Closed-walk bounds for the Γ-matrix Kitaev model on a 1/3-depleted triangular lattice, K = (1, 1, 1, 1)

Spins 3/2, each with five anticommuting Hermitian matrices Γ that square to 1, sit on an infinite triangular lattice with 1/3 of its sites removed. Its 2D cell has four sites (A, B, C1, C2), and C2(−1,−1) is C2 shifted by (−1,−1) cells. Each cell's seven bonds form four symmetry classes:
class 1, K₁ = 1: A–C1, A–C2 (making three-site paths)
class 2, K₂ = 1: C1–C2(−1,−1) (making dimers)
class 3, K₃ = 1: A–B, A–B(1,0) (making chains)
class 4, K₄ = 1: B–C1, B–C2(−1,0) (making three-site paths)
A site uses a different Γ for each of its bonds in H = Σ K ΓᵢΓⱼ. Bound the ground-state energy per site, e, without assuming a flux sector.

Bounds are rounded outwards (lower ones down, upper ones up). Gaps come from the printed bounds.

Kitaev's mapping turns H into free Majorana fermions with conserved bond signs uᵢⱼ = −uⱼᵢ = ±1. For the best signs, e = −⟨|ε|⟩/2, averaged over the eigenvalues ε of Mᵢⱼ = iKuᵢⱼ. Row sums show |ε| ≤ 4. The moments μₙ = ⟨εⁿ⟩ count closed walks, and odd loops cancel against their reverses. Let w₁ be the mean product of iu around these loops, from −1 (π flux) to 1:
w₁: A–B–C2(−1,0)–C1(0,1)–A(0,1)–B(1,1)–C1(1,1)–C2, one octagon a cell
With ΣK² = 4 at A, 4 at B and 3 at C1,
  μ₂ = 7/2
  μ₄ = 43/2
  μ₆ = 307/2
  μ₈ = 2347/2 + 4w₁
  μ₁₀ = 18657/2 + 100w₁ + 75v
where −1 ≤ v ≤ 1 averages the 15 further loops a cell that 10 steps can trace.

Cauchy–Schwarz gives e ≥ −√μ₂/2 ≥ −0.9355. An even polynomial that touches t = |ε| from above at 1 and 3 uses more:
  171 + 235t² − 23t⁴ + t⁶ − 384t = (t − 1)²(t − 3)²(19 + 8t + t²) ≥ 0.
Averaging gives 384⟨|ε|⟩ ≤ 1305/2 for any flux. So e ≥ −435/512 > −0.8497.

For a trial sector, take u = 1 along each bond as listed, but −1 on A–C1 and A–B(1,0), repeated in every cell. Then w₁ = −1, and this sector has μ₄ = 43/2 and μ₆ = 307/2. Hölder's inequality gives e ≤ −√(μ₂³/μ₄)/2 ≤ −0.7060, and polynomials under |ε| of degree 8, 12, 16 and 60 give −0.7734, −0.8107, −0.8223 and −0.8289. An uncertified band sum is −0.8289.

Any even polynomial above |ε| on [0, 4] bounds e from below once every loop is given its worst flux. A linear program picks one of each degree, and Sturm's theorem checks it. The last two columns describe the uncertified optimum, and like the gap they use the loop relations.
degree | loop types | e ≥ | with loop relations | relative gap to −0.8289 | touches at t | w₁
2 | 0 | −0.9355 | −0.9355 | 13% | 1.9 | –
4 | 0 | −0.8961 | −0.8961 | 8.1% | 1.7, 4.0 | –
6 | 0 | −0.8436 | −0.8436 | 1.8% | 1.1, 2.7 | –
8 | 1 | −0.8391 | −0.8391 | 1.2% | 1.0, 2.6, 4.0 | −1
10 | 10 | −0.8320 | −0.8320 | 0.37% | 0.8, 2.3, 2.9 | −1
12 | 20 | −0.8315 | −0.8315 | 0.31% | 0.8, 2.2, 2.9, 4.0 | −1
14 | 48 | −0.8307 | −0.8304 | 0.18% | 0.8, 1.9, 2.5, 3.0 | −1
16 | 210 | −0.8307 | −0.8302 | 0.16% | 0.8, 1.8, 2.5, 3.0, 4.0 | −1
The 1804 loop relations at degree 16 are among the linear inequalities that follow when two loops' signs fix that of a third.

The best lower bound is the table's entry for degree 16 with loop relations, from a separate polynomial that isn't printed. So −0.8302 ≤ e ≤ −0.8289. At degree 16 with the loop relations, w₁ ≥ −0.52 would force e ≥ −0.8288, so over 76% of those octagons have π flux.